Sobolev-type inequalities for a Coulomb-plus-quadratic potential in three dimensions

(a) A particle in three dimensions has H = −∇² + V with V = r²/4 − 1/r (ħ²/2m = 1). E₀ is its lowest energy. Bound E₀ from below by integrals over the classically allowed region.
(b) As in (a), with V = r² − 1/r.

Bounds are rounded outwards (lower ones down, upper ones up), and integrals are rounded up. Gaps and percentages come from the rounded numbers as printed.

(a) The ground state has no node, so work among radial states. Here ∇²ψ = ψ″ + 2ψ′/r, with weight r².

On the line, a well −v binds with energy at most κ², where κ^(2p − 1) = Cₚ∫vᵖ, C₁ = 1/2, C₂ = 3/16 and C₃ = 5/36 (Keller's sharp form of Sobolev's inequality). In the variable ln r, H ≥ μ says that the well r²(μ − V) binds with κ ≤ 1/2. V increases, so for μ = V(R) it is enough that Cₚ∫r^(2p − 1)(μ − V)ᵖ dr over (0, R) is at most (1/2)^(2p − 1).

With r = Rs, μ − V = a(1 − s²) + b(1/s − 1), where a = R²/4 and b = 1/R. Let Iₚ = ∫r^(2p − 1)(μ − V)ᵖ over (0, R).

I₁ = R²(a/4 + b/2) = R⁴/16 + R/2. At R = 1.4, with each term rounded up, that is at most 0.2401 + 0.7 = 0.9401, within the allowed 1, so E₀ ≥ (1/4)·1.4² − 1/1.4 = −157/700 > −0.225.

I₂ = R⁴(a²/24 + ab/10 + b²/12) = R⁸/384 + R⁵/40 + R²/12. At R = 1.6, with each term rounded up, that is at most 0.1119 + 0.2622 + 0.2134 = 0.5875, within the allowed 2/3, so E₀ ≥ (1/4)·1.6² − 1/1.6 = 3/200 = 0.015.

I₃ = R⁶(a³/120 + 11a²b/420 + 9ab²/280 + b³/60) = R¹²/7680 + 11R⁹/6720 + 9R⁶/1120 + R³/60. At R = 1.45, with each term rounded up, that is at most 0.0113 + 0.0464 + 0.0747 + 0.0509 = 0.1833, within the allowed 9/40, so E₀ ≥ (1/4)·1.45² − 1/1.45 = −7611/46400 > −0.165.

Upper bound. The mean energy of any trial state is at least E₀. The state ψ = e^(−a²r²/2) has ⟨rⁿ⁺²⟩/⟨rⁿ⟩ = (n + 3)/(2a²) and ⟨r⟩ = 2/(√π·a), and kinetic energy 3a²/2. So ⟨H⟩ = 3a²/2 + 3/(8a²) − 2a/√π, which has a minimum near a = 0.824, and a = 4/5 gives E₀ ≤ 24/25 + 75/128 − 8/(5√π) < 0.644.

So 0.015 ≤ E₀ ≤ 0.644, a gap of 60% of the kinetic energy (1.05). Numerically (uncertified) E₀ ≈ 0.6119. On the same scale the lower bounds −0.225, 0.015 and −0.165 miss it by 80%, 57% and 74%, and the upper by 3.1%.

(b) With r = Rs, μ − V = a(1 − s²) + b(1/s − 1), where a = R² and b = 1/R.

I₁ = R²(a/4 + b/2) = R⁴/4 + R/2. At R = 1.1, with each term rounded up, that is at most 0.3661 + 0.55 = 0.9161, within the allowed 1, so E₀ ≥ 1.1² − 1/1.1 = 331/1100 > 0.300.

I₂ = R⁴(a²/24 + ab/10 + b²/12) = R⁸/24 + R⁵/10 + R²/12. At R = 1.24, with each term rounded up, that is at most 0.2329 + 0.2932 + 0.1282 = 0.6543, within the allowed 2/3, so E₀ ≥ 1.24² − 1/1.24 = 14166/19375 > 0.731.

I₃ = R⁶(a³/120 + 11a²b/420 + 9ab²/280 + b³/60) = R¹²/120 + 11R⁹/420 + 9R⁶/280 + R³/60. At R = 1.1, with each term rounded up, that is at most 0.0262 + 0.0618 + 0.057 + 0.0222 = 0.1672, within the allowed 9/40, so E₀ ≥ 1.1² − 1/1.1 = 331/1100 > 0.300.

Upper bound. The state ψ = e^(−a²r²/2) has ⟨rⁿ⁺²⟩/⟨rⁿ⟩ = (n + 3)/(2a²) and ⟨r⟩ = 2/(√π·a), and kinetic energy 3a²/2. So ⟨H⟩ = 3a²/2 + 3/(2a²) − 2a/√π, which has a minimum near a = 1.11, and a = 9/8 gives E₀ ≤ 243/128 + 32/27 − 9/(4√π) < 1.815.

So 0.731 ≤ E₀ ≤ 1.815, a gap of 58% of the kinetic energy (1.88). Numerically (uncertified) E₀ ≈ 1.7852. On the same scale the lower bounds 0.300, 0.731 and 0.300 miss it by 79%, 56% and 79%, and the upper by 1.6%.